Squares of spin sums for a Heisenberg magnet on a square pyramid

Site i has spin sᵢ and spin vector Sᵢ (ħ = 1). Enclose the lowest eigenvalue E₀ of
  (a) H = 2S₁·S₂ + 2S₁·S₄ + 3S₁·S₅ + 2S₂·S₃ + 3S₂·S₅ + 2S₃·S₄ + 3S₃·S₅ + 3S₄·S₅, with all spins 5/2
  (b) H = S₁·S₂ + S₁·S₄ + S₁·S₅ + S₂·S₃ + S₂·S₅ + S₃·S₄ + S₃·S₅ + S₄·S₅, with spin 1 on sites 1, 2, 3 and 4; 7/2 on site 5
  (c) H = 2S₁·S₂ + 2S₁·S₄ + S₁·S₅ + 2S₂·S₃ + S₂·S₅ + 2S₃·S₄ + S₃·S₅ + S₄·S₅, with all spins 7/2

Bounds are rounded outwards (lower ones down, upper ones up). Percentages come from the rounded numbers as printed, and those for product states are rounded up.

(a) Each Sᵢ² is a number, so any diagonal may be added to the matrix of couplings. The diagonal (4, 4, 4, 4, 9/2) makes it positive semidefinite:
  2H + 4S₁² + 4S₂² + 4S₃² + 4S₄² + (9/2)S₅² = (1/4)(4S₁ + 2S₂ + 2S₄ + 3S₅)² + (1/4)(2S₂ + 4S₃ + 2S₄ + 3S₅)² + 2(S₂ − S₄)².
So E₀ ≥ −[4·(35/4) + 4·(35/4) + 4·(35/4) + 4·(35/4) + (9/2)·(35/4)]/2 = −1435/16 = −89.6875. Not every square can vanish:
  (S₂ − S₄)² ≥ 5. With A = S₂ and B = S₄ it equals −(A + B)² + 2A² + 2B², which is least when A + B, A and B have the spins 5, 5/2 and 5/2.
This adds [2·5]/2, and E₀ ≥ −1355/16 = −84.6875.

For an upper bound, take coherent spins in a plane, with sites 1 to 5 at 0°, 120°, 0°, 120°, 240°. Each bond gives its coupling times sᵢsⱼ times a cosine. Leaving out any zeros, ⟨H⟩ = (25/2)·(−1/2) + (25/2)·(−1/2) + (75/4)·(−1/2) + (25/2)·(−1/2) + (75/4)·(−1/2) + (25/2)·(−1/2) + (75/4)·(−1/2) + (75/4)·(−1/2) = −125/2 = −62.5. For classical vectors of lengths sᵢ the same identity gives H ≥ −1025/16, so no product state is more than 2.5% deeper.

Hence −84.6875 ≤ E₀ ≤ −62.5, a gap of 36% of the trial energy's depth below the spectrum's mean (at 0). Numerically (uncertified) E₀ ≈ −78.0000, so the upper bound has 70% of the slack.

(b) The diagonal (2, 2, 2, 2, 1) makes the couplings positive semidefinite:
  2H + 2S₁² + 2S₂² + 2S₃² + 2S₄² + S₅² = (1/2)(2S₁ + S₂ + S₄ + S₅)² + (1/2)(S₂ + 2S₃ + S₄ + S₅)² + (S₂ − S₄)².
So E₀ ≥ −[2·2 + 2·2 + 2·2 + 2·2 + 63/4]/2 = −127/8 = −15.875. Also
  (2S₁ + S₂ + S₄ + S₅)² ≥ 7/4. With A = S₁ and B = S₂ + S₄ + S₅ it equals 2(A + B)² + 2A² − B², which is least when the spins are 1/2, 1 and 3/2.
  (S₂ + 2S₃ + S₄ + S₅)² ≥ 7/4. With A = S₂ + S₄ + S₅ and B = S₃ it equals 2(A + B)² − A² + 2B², which is least when the spins are 1/2, 3/2 and 1.
  (S₂ − S₄)² ≥ 2. With A = S₂ and B = S₄ it equals −(A + B)² + 2A² + 2B², which is least when the spins are 2, 1 and 1.
This adds [(1/2)·(7/4) + (1/2)·(7/4) + 2]/2, and E₀ ≥ −14.

For an upper bound, take coherent spins in a plane, with sites 1 to 5 at 0°, 60°, 0°, 60°, 210°. Then ⟨H⟩ = 1/2 + 1/2 + (7/2)·(−√3/2) + 1/2 + (7/2)·(−√3/2) + 1/2 + (7/2)·(−√3/2) + (7/2)·(−√3/2) = 2 − 7√3 ≤ −10.1243. For classical vectors the same identity gives H ≥ −81/8, so no product state is more than 0.1% deeper.

To do better, take the state with
  S₅ and S₁ + S₂ + S₃ + S₄ (spin 4) coupled to spin 1/2 up, with scalar product −35/2 and ⟨S₁ᶻ⟩ = ⟨S₂ᶻ⟩ = ⟨S₃ᶻ⟩ = ⟨S₄ᶻ⟩ = 5/12, ⟨S₅ᶻ⟩ = −7/6
In a group of sites at its largest spin p, Sᵢ acts as sᵢ/p times the group's spin, and an inner bond gives sᵢsⱼ. The moments follow from a rule: if spins p and q are coupled to total spin S with Sᶻ = S, the first has the mean z component [S(S+1) + p(p+1) − q(q+1)]/(2S + 2). This gives ⟨H⟩ = 1 + 1 − 35/8 + 1 − 35/8 + 1 − 35/8 − 35/8 = −27/2 = −13.5.

Hence −14 ≤ E₀ ≤ −13.5, a gap of 3.7% of the trial energy's depth below the spectrum's mean (at 0). Numerically E₀ ≈ −13.5000, so the lower bound has all of the slack.

(c) The diagonal (4, 4, 4, 4, 1/2) makes the couplings positive semidefinite:
  2H + 4S₁² + 4S₂² + 4S₃² + 4S₄² + (1/2)S₅² = (1/4)(4S₁ + 2S₂ + 2S₄ + S₅)² + (1/4)(2S₂ + 4S₃ + 2S₄ + S₅)² + 2(S₂ − S₄)².
So E₀ ≥ −[4·(63/4) + 4·(63/4) + 4·(63/4) + 4·(63/4) + (1/2)·(63/4)]/2 = −2079/16 = −129.9375. Also
  (S₂ − S₄)² ≥ 7. With A = S₂ and B = S₄ it equals −(A + B)² + 2A² + 2B², which is least when the spins are 7, 7/2 and 7/2.
This adds [2·7]/2, and E₀ ≥ −1967/16 = −122.9375.

For an upper bound, take coherent spins in a plane, with sites 1 to 5 at 0°, 180°, 0°, 180°, 300°. Then ⟨H⟩ = (49/2)·(−1) + (49/2)·(−1) + (49/4)·(1/2) + (49/2)·(−1) + (49/4)·(−1/2) + (49/2)·(−1) + (49/4)·(1/2) + (49/4)·(−1/2) = −98. For classical vectors the same identity gives H ≥ −1617/16, so no product state is more than 3.2% deeper.

To do better, take the state with
  S₁ + S₃ (spin 7) and S₂ + S₄ (spin 7) coupled to spin 0, with scalar product −56
  S₅ᶻ = 7/2
A bond between separate factors of the state gives ⟨Sᵢᶻ⟩⟨Sⱼᶻ⟩. This gives ⟨H⟩ = 2·(−14) + 2·(−14) + 2·(−14) + 2·(−14) = −112.

Hence −122.9375 ≤ E₀ ≤ −112, a gap of 9.8% of the trial energy's depth below the spectrum's mean (at 0). Numerically E₀ ≈ −115.0000, so the lower bound has 73% of the slack.